Handy–Bessis bounds for the well x⁶ + x⁴ + 8x²

A particle on the whole line has H = ½p² + V, with V = x⁶ + x⁴ + 8x² and ħ = m = 1. Bound the lowest level, E₀.

Bounds, including derived ones, are rounded outwards (lower ones down, upper ones up). Widths come from the printed numbers.

The lowest state has no node, so μₜ = ∫xᵗψ dx are the moments of a positive measure. For a test function h, (H − E)h = R with
  R = −0.5h″ + (x⁶ + x⁴ + 8x² − E)h.
At E = E₀, ∫Rψ dx = 0. Taking h = xᵗ for even t gives
  μₜ₊₆ + μₜ₊₄ + 8μₜ₊₂ − Eμₜ − 0.5t(t − 1)μₜ₋₂ = 0
With μ₀ = 1, in terms of E, μ₂ and μ₄,
  μ₆ = E − 8μ₂ − μ₄
  μ₈ = 1 − E + 8μ₂ + Eμ₂ − 7μ₄
  μ₁₀ = −1 − 7E + 62μ₂ − Eμ₂ + 15μ₄ + Eμ₄
  μ₁₂ = −7 + 15E + E² − 126μ₂ − 15Eμ₂ + 56μ₄ − 2Eμ₄
  μ₁₄ = 15 + 70E − 2E² − 594μ₂ + 31Eμ₂ + E²μ₂ − 204μ₄ − 13Eμ₄

Their Hankel matrix must be positive. For instance,
  μ₂μ₆ − μ₄² = Eμ₂ − 8μ₂² − μ₂μ₄ − μ₄² ≥ 0
  μ₄μ₈ − μ₆² = −E² + 16Eμ₂ + μ₄ + Eμ₄ − 64μ₂² − 8μ₂μ₄ + Eμ₂μ₄ − 8μ₄² ≥ 0
Where that fails, some h has R > 0, which the integral above forbids at E₀. At E = 1,
  h = x⁴ − 2x² + 1.7
  h″ = 12x² − 4
  R = x¹⁰ − x⁸ + 7.7x⁶ − 15.3x⁴ + 9.6x² + 0.3
R is positive, with minimum 0.30 at x = 0. As h > 0 too, the local energy E + R/h exceeds E, and E₀ > 1 (Barta).
At E = 2.7,
  h = x⁶ − 4x⁴ + 6x² − 3
  h″ = 30x⁴ − 48x² + 12
  R = x¹² − 3x¹⁰ + 10x⁸ − 31.7x⁶ + 40.8x⁴ − 16.2x² + 2.1
R is positive, with minimum 0.12 at x ≈ ±0.529. Here h changes sign at x ≈ ±1.00. Kept only where h < 0, so that hR < 0, the test function is a trial state of energy below E, so E₀ < 2.7.
The table has the best bounds found as more moments are used, each with an exactly checked h. Diagonalization guides the search for E. The interval's width is relative to the first excitation energy, E₁ − E₀ ≈ 4.29.

moments up to | largest parity block | E₀ | width | seconds
x⁶ | 2 | ≥ −0.1 | — | 0.02
x⁸ | 3 | ≥ −0.1 | — | 0.02
x¹⁰ | 3 | ≥ 1.3 | — | 0.02
x¹² | 4 | [1.3, 2.50] | 0.28 | 0.03
x¹⁴ | 4 | [1.96, 2.50] | 0.13 | 0.03
x¹⁶ | 5 | [1.96, 2.102] | 0.033 | 0.03
x²⁰ | 6 | [2.058, 2.0706] | 0.0029 | 0.04
x²⁴ | 7 | [2.0669, 2.06801] | 2.6×10⁻⁴ | 0.04
x²⁸ | 8 | [2.06770, 2.067785] | 2.0×10⁻⁵ | 0.04
x³² | 9 | [2.0677617, 2.0677678] | 1.4×10⁻⁶ | 0.05
x⁴⁰ | 11 | [2.06776639, 2.06776644] | 1.2×10⁻⁸ | 0.08

Any positive factor may multiply both the measure and the test function, which changes the recursion. With moments up to x¹⁶, and factors scaled to the diagonalized state's size:

factor | E₀ | width
exp(−x²) | [2.0652, 2.0685] | 7.7×10⁻⁴
exp(−2x²) | [2.06767, 2.06811] | 1.0×10⁻⁴
exp(−6x²) | [−35.5, 2.14] | 8.8
exp(−1.3x⁴) | ≤ 2.24 | —
exp(−3x⁴) | ≤ 2.15 | —
exp(−8x⁴) | ≤ 2.36 | —

With the factor exp(−2x²),
  R = −0.5h″ + 4xh′ + (x⁶ + x⁴ + 2 − E)h
  μₜ₊₆ + μₜ₊₄ + [2(2t + 1) − E]μₜ − 0.5t(t − 1)μₜ₋₂ = 0
At E = 1.97,
  h = 1
  h′ = 0
  h″ = 0
  R = x⁶ + x⁴ + 0.03
R is positive everywhere, term by term. Also h > 0, so E₀ > 1.97.
At E = 2.077,
  h = x⁴ + 0.6x² − 8.7
  h′ = 4x³ + 1.2x
  h″ = 12x² + 1.2
  R = x¹⁰ + 1.6x⁸ − 8.1x⁶ + 7.223x⁴ − 1.2462x² + 0.0699
R is positive, with minimum 0.0095 at x ≈ ±0.322. Here h changes sign at x ≈ ±1.63, so E₀ < 2.077.

moments up to | E₀ with this factor | width | seconds
x⁶ | ≥ 1.99 | — | 0.01
x⁸ | [1.99, 2.31] | 0.075 | 0.02
x¹⁰ | [2.01, 2.075] | 0.015 | 0.02
x¹² | [2.058, 2.0702] | 0.0028 | 0.02
x¹⁴ | [2.06757, 2.0702] | 6.1×10⁻⁴ | 0.02
x¹⁶ | [2.06767, 2.06811] | 1.0×10⁻⁴ | 0.03
x²⁰ | [2.067750, 2.067772] | 5.1×10⁻⁶ | 0.03
x²⁴ | [2.06776608, 2.0677673] | 2.8×10⁻⁷ | 0.03

Together, these bounds put E₀ in [2.06776639, 2.06776644].

Perturbation theory about the oscillator 8x², whose lowest state is exp(−2x²), multiplies that state by 1 + h₁ + h₂ + …, with
  h₁ = (−117x² − 156x⁴ − 64x⁶)/1536
  h₂ = (537435x² + 762210x⁴ + 837360x⁶ + 594720x⁸ + 236544x¹⁰ + 40960x¹²)/47185920
Its partial sums, of the terms as rounded, compare with the best bounds on E₀ as follows.

order | energy term | sum | (sum − nearer bound)/(E₁ − E₀)
0 and 1 | 1063/512 ≈ 2.07617 | 2.07617 | 0.0020
2 | ≈ −0.01139 | 2.06478 | −7.0×10⁻⁴
3 | ≈ 0.00487 | 2.06965 | 4.4×10⁻⁴
4 | ≈ −0.00371 | 2.06594 | −4.3×10⁻⁴
5 | ≈ 0.00433 | 2.07027 | 5.8×10⁻⁴
6 | ≈ −0.00719 | 2.06308 | −0.0011

Let E* be the lowest level for odd states. With test functions x exp(−2x²) h,
  R = −0.5h″ + (4x − x⁻¹)h′ + (x⁶ + x⁴ + 6 − E)h
  μₜ₊₆ + μₜ₊₄ + [2(2t + 3) − E]μₜ − 0.5t(t + 1)μₜ₋₂ = 0
  μ₆ = −6 + E − μ₄
  μ₈ = 9 − E − 14μ₂ + Eμ₂ + μ₄
  μ₁₀ = −9 + E + 24μ₂ − Eμ₂ − 23μ₄ + Eμ₄
At E = 6.1,
  h = x⁴ − 30x² + 500
  h′ = 4x³ − 60x
  h″ = 12x² − 60
  R = x¹⁰ − 29x⁸ + 470x⁶ + 515.9x⁴ − 247x² + 40
R is positive, with minimum 15 at x ≈ ±0.437. Also h > 0, so E* > 6.1.
At E = 6.38,
  h = x⁴ + 1.1x² − 9.1
  h′ = 4x³ + 2.2x
  h″ = 12x² + 2.2
  R = x¹⁰ + 2.1x⁸ − 8x⁶ + 6.52x⁴ − 1.618x² + 0.158
R is positive, with minimum 0.034 at x ≈ ±0.423. Here h changes sign at x ≈ ±1.59, so E* < 6.38.
Moments up to x²⁴ put E* in [6.361688, 6.3616965], and E* − E₀ in [4.29392156, 4.29393011].